A sum of squares for two coupled anharmonic coordinates

(a) A particle in two dimensions has H = −∇² + V with V = x⁴ + x²y/4 + x²/4 + y²/4 (ħ²/2m = 1). E₀ is its lowest energy. Enclose E₀ between a sum of squares and a Gaussian.
(b) As in (a), with V = x⁴ + x²y/4 + x²/4 + 4y².
(c) As in (a), with V = x⁴ + x²y/4 + x²/4 + 9y².

Bounds are rounded outwards (lower ones down, upper ones up). Gaps and percentages come from the rounded numbers as printed.

(a) For any real vector field W, H = ΣAᵢ†Aᵢ + U with Aᵢ = ∂ᵢ + Wᵢ and U = V + div W − |W|². So E₀ ≥ min U.

W = (7x/15, 7y/15) has div W = 14/15 and |W|² = 49x²/225 + 49y²/225, so
  U = x⁴ + x²y/4 + 29x²/900 + 29y²/900 + 14/15
    = (x² + y/8 − 1/72)² + 3x²/50 + (239/14400)(y + 25/239)² + 361223/387180
and E₀ ≥ 361223/387180 > 0.93.

W = (x, 2y/5) has div W = 7/5 and |W|² = x² + 4y²/25, so
  U = x⁴ + x²y/4 − 3x²/4 + 9y²/100 + 7/5
    = (x² + y/8 − 3/8)² + (119/1600)(y + 75/119)² + 2927/2380
and E₀ ≥ 2927/2380 > 1.22.

W = (16x/15, 7y/15 + 1/10) has div W = 23/15 and |W|² = 256x²/225 + 49y²/225 + 7y/75 + 1/100, so
  U = x⁴ + x²y/4 − 799x²/900 + 29y²/900 − 7y/75 + 457/300
    = (x² + y/8 − 167/360)² + x²/25 + (239/14400)(y + 163/239)² + 629371/483975
and E₀ ≥ 629371/483975 > 1.30.

Upper bound. Let ψ² be Gaussian with variances (α, β) and mean (0, y₀), so that its kinetic energy is 1/(4α) + 1/(4β). Here ⟨V⟩ = 3α² + y₀α/4 + α/4 + y₀²/4 + β/4. With α = 1/3, β = 1 and y₀ = −1/6, E₀ ≤ (3/4 + 1/4) + (1/3 − 1/72 + 1/12 + 37/144) = 239/144 < 1.66.

So 1.30 ≤ E₀ ≤ 1.66, a gap of 22% of the zero-point energy. Numerically (uncertified) E₀ ≈ 1.640. On the same scale the lower bounds 0.93, 1.22 and 1.30 miss it by 43%, 26% and 21%, and the upper by 1.2%.

(b) W = (3x/2, 3y/2) has div W = 3 and |W|² = 9x²/4 + 9y²/4, so
  U = x⁴ + x²y/4 − 2x² + 7y²/4 + 3
    = (x² + y/8 − 1)² + (111/64)(y + 8/111)² + 221/111
and E₀ ≥ 221/111 > 1.990.

W = (x, 31y/16) has div W = 47/16 and |W|² = x² + 961y²/256, so
  U = x⁴ + x²y/4 − 3x²/4 + 63y²/256 + 47/16
    = (x² + y/8 − 3/8)² + (59/256)(y + 12/59)² + 10525/3776
and E₀ ≥ 10525/3776 > 2.787.

W = (11x/10, 199y/100 + 7/250) has div W = 309/100 and |W|² = 121x²/100 + 39601y²/10000 + 1393y/12500 + 49/62500, so
  U = x⁴ + x²y/4 − 24x²/25 + 399y²/10000 − 1393y/12500 + 48269/15625
    = (x² + y/8 − 1/2)² + x²/25 + (971/40000)(y + 1356/4855)² + 68876/24275
and E₀ ≥ 68876/24275 > 2.837.

Upper bound. Here ⟨V⟩ = 3α² + y₀α/4 + α/4 + 4y₀² + 4β. With α = 1/3, β = 1/4 and y₀ = 0, E₀ ≤ (3/4 + 1) + (1/3 + 1/12 + 1) = 19/6 < 3.167.

So 2.837 ≤ E₀ ≤ 3.167, a gap of 10% of the zero-point energy. Numerically (uncertified) E₀ ≈ 3.1480. On the same scale the lower bounds 1.990, 2.787 and 2.837 miss it by 37%, 11% and 9.9%, and the upper by 0.60%.

(c) W = (3x/2, 3y/2) has div W = 3 and |W|² = 9x²/4 + 9y²/4, so
  U = x⁴ + x²y/4 − 2x² + 27y²/4 + 3
    = (x² + y/8 − 1)² + (431/64)(y + 8/431)² + 861/431
and E₀ ≥ 861/431 > 1.997.

W = (11x/10, 59y/20) has div W = 81/20 and |W|² = 121x²/100 + 3481y²/400, so
  U = x⁴ + x²y/4 − 24x²/25 + 119y²/400 + 81/20
    = (x² + y/8 − 1/2)² + x²/25 + (451/1600)(y + 100/451)² + 34151/9020
and E₀ ≥ 34151/9020 > 3.786.

W = (11x/10, 119y/40 + 1/50) has div W = 163/40 and |W|² = 121x²/100 + 14161y²/1600 + 119y/1000 + 1/2500, so
  U = x⁴ + x²y/4 − 24x²/25 + 239y²/1600 − 119y/1000 + 20373/5000
    = (x² + y/8 − 1/2)² + x²/25 + (107/800)(y + 12/535)² + 16369/4280
and E₀ ≥ 16369/4280 > 3.824.

Upper bound. Here ⟨V⟩ = 3α² + y₀α/4 + α/4 + 9y₀² + 9β. With α = 1/3, β = 1/6 and y₀ = 0, E₀ ≤ (3/4 + 3/2) + (1/3 + 1/12 + 3/2) = 25/6 < 4.167.

So 3.824 ≤ E₀ ≤ 4.167, a gap of 8.3% of the zero-point energy. Numerically (uncertified) E₀ ≈ 4.1484. On the same scale the lower bounds 1.997, 3.786 and 3.824 miss it by 52%, 8.7% and 7.8%, and the upper by 0.45%.